Closed-form bounds for a benzenoid C₃₄H₂₀ hydrocarbon of eight rings in the Hubbard model

The molecule is C₃₄H₂₀, with the SMILES c1ccc2c(c1)ccc1c3ccccc3c3c4ccccc4c4ccc5ccccc5c4c3c21. Its 34 carbons, numbered in that order, have one π orbital each, and the 41 bonds are 1–2–3–4–5–6, 7–8–…–34, 1–6, 4–34, 5–7, 9–34, 10–15, 16–33, 17–22, 23–32 and 26–31. The Hamiltonian is H = −t Σ hᵢⱼ + U Σ nᵢ↑nᵢ↓, where hᵢⱼ = Σσ (c†ᵢσ cⱼσ + h.c.) hops along a bond. Here t = 1 and U = 8, so energies are in units of t.

We bracket E₀, the lowest energy of this finite lattice model with 34 π electrons, from the bond graph and its spectrum. Working figures are rounded, while bounds come from interval arithmetic.

Bounds are rounded outwards (lower ones down, upper ones up), and working figures to the nearest. Gaps and percentages come from the printed bounds.

The graph is bipartite, with the 17 atoms 1, 3, 5, 8, 10, 12, 14, 16, 18, 20, 22, 24, 26, 28, 30, 32 and 34 on one sublattice and 17 on the other, so by Lieb's theorem the ground state has spin 0. Its adjacency matrix A has no zero eigenvalues, and the eigenvalues are ±x, where y = x² solves y¹⁷ − 41y¹⁶ + 758y¹⁵ − … − 3600 = 0. So x = 2.66032, 2.38245, 2.22767, 2.10415, 1.78059, 1.65668, 1.63951, 1.36973, 1.33397, 1.23564, 1.18094, 1, 0.89640, 0.82614, 0.81134, 0.56524 and 0.46116. Dropping the repulsion gives E₀ ≥ −2Σx ≥ −48.264.

Langer and Mattis's bound splits H − 68 by spin, into two copies of Tσ + 2Σsᵢ(nᵢσ − ½), where Tσ is one spin's hopping and sᵢ = 2nᵢ,−σ − 1 = ±1 is conserved. With s the diagonal matrix of those signs, each is at least −½tr√(A² + 4 − 2(As + sA)). Changing sign on one sublattice reverses only the last term, so by concavity it can be dropped:
E₀ ≥ 68 − tr√(A² + 4) ≈ 68 − 2(3.3283 + 3.1106 + 2.9937 + 2.9030 + 2.6778 + 2.5970 + 2.5861 + 2.4241 + 2.4041 + 2.3509 + 2.3226 + 2.2361 + 2.1917 + 2.1639 + 2.1583 + 2.0783 + 2.0525) = −17.1580, and the certified bound is E₀ ≥ −17.159.

Counting closed walks avoids the eigenvalues. From tr A² = 82, Jensen's inequality gives E₀ ≥ 68 − 34√(41/17 + 4) ≥ −18.093. The graph has 41 bonds, 62 two-bond paths, 98 three-bond paths, 14 three-armed stars and eight 6-cycles, so tr A⁴ = 2×41 + 4×62 = 330 and tr A⁶ = 2×41 + 12×62 + 6×98 + 12×14 + 12×8 = 1678. The Gauss rule with these moments of y = x² has nodes at the roots of 562y² − 3749y + 3587, 1.1577 and 5.5131, with weights 24.2103 and 9.7897. It can only overestimate √(y + 4), whose fourth derivative is negative, so E₀ ≥ −17.178, which recovers 98% of the 0.934 that Jensen lost.

For upper bounds, let the two spins fill the negative levels of −A with opposite staggered potentials ±Δ. At Δ = 3.7, with ω = √(x² + Δ²), each eigenvalue ±x contributes −x²/ω to the hopping energy and Δ/ω to the total staggered moment.

x | eigenvalues | ω | x²/ω | Δ/ω
2.66032 | 2 | 4.55712 | 1.55302 | 0.81192
2.38245 | 2 | 4.40069 | 1.28981 | 0.84078
2.22767 | 2 | 4.31886 | 1.14903 | 0.85671
2.10415 | 2 | 4.25646 | 1.04017 | 0.86927
1.78059 | 2 | 4.10615 | 0.77213 | 0.90109
1.65668 | 2 | 4.05396 | 0.67701 | 0.91269
1.63951 | 2 | 4.04697 | 0.66420 | 0.91426
1.36973 | 2 | 3.94540 | 0.47553 | 0.93780
1.33397 | 2 | 3.93313 | 0.45243 | 0.94073
1.23564 | 2 | 3.90087 | 0.39140 | 0.94851
1.18094 | 2 | 3.88389 | 0.35908 | 0.95265
1.00000 | 2 | 3.83275 | 0.26091 | 0.96536
0.89640 | 2 | 3.80704 | 0.21107 | 0.97188
0.82614 | 2 | 3.79111 | 0.18003 | 0.97597
0.81134 | 2 | 3.78791 | 0.17378 | 0.97679
0.56524 | 2 | 3.74293 | 0.08536 | 0.98853
0.46116 | 2 | 3.72863 | 0.05704 | 0.99232

The hopping energy is −19.58400, and the moment per atom is m = 0.926898. Each atom's double occupancy is (1 − mᵢ²)/4, and uneven moments only lower the total, so this spin-density wave's repulsion is at most 68(1 − m²) ≈ 9.57849, and E₀ ≤ −10.005. A self-consistent unrestricted determinant reaches −10.017, with |n↑ − n↓| = 0.94 (1, 2, 3, 6, 7, 8, 11, 12, 13, 14, 18, 19, 20, 21, 24, 25, 27, 28, 29, 30) and 0.91 (4, 5, 9, 10, 15, 16, 17, 22, 23, 26, 31, 32, 33, 34) on the atoms in brackets.

A product of singlets puts the six-electron ground state on the hexagons {1, 2, 3, 4, 5, 6}, {9, 10, 15, 16, 33, 34}, {17, 18, 19, 20, 21, 22} and {23, 24, 25, 26, 31, 32} (at most −2.0481 each) and the two-electron one on 7–8, 11–12, 13–14, 27–28 and 29–30 (4 − √20 = −0.47214 each). The other 12 bonds average to zero, so E₀ ≤ −10.553.

With the product of singlets, −17.159 ≤ E₀ ≤ −10.553, a gap of 63% of that state's binding energy from separate atoms. The ground state is also a trial state at any other U′, with energy E₀ + (U′ − 8)D, where D = Σ⟨nᵢ↑nᵢ↓⟩. Langer and Mattis's bound is −28.131 at U′ = 3.5 and −6.402 at U′ = 25, so (−6.402 + 10.553)/17 ≤ D ≤ (−10.553 + 28.131)/4.5. The mean double occupancy D/34 therefore lies between 0.007 and 0.115.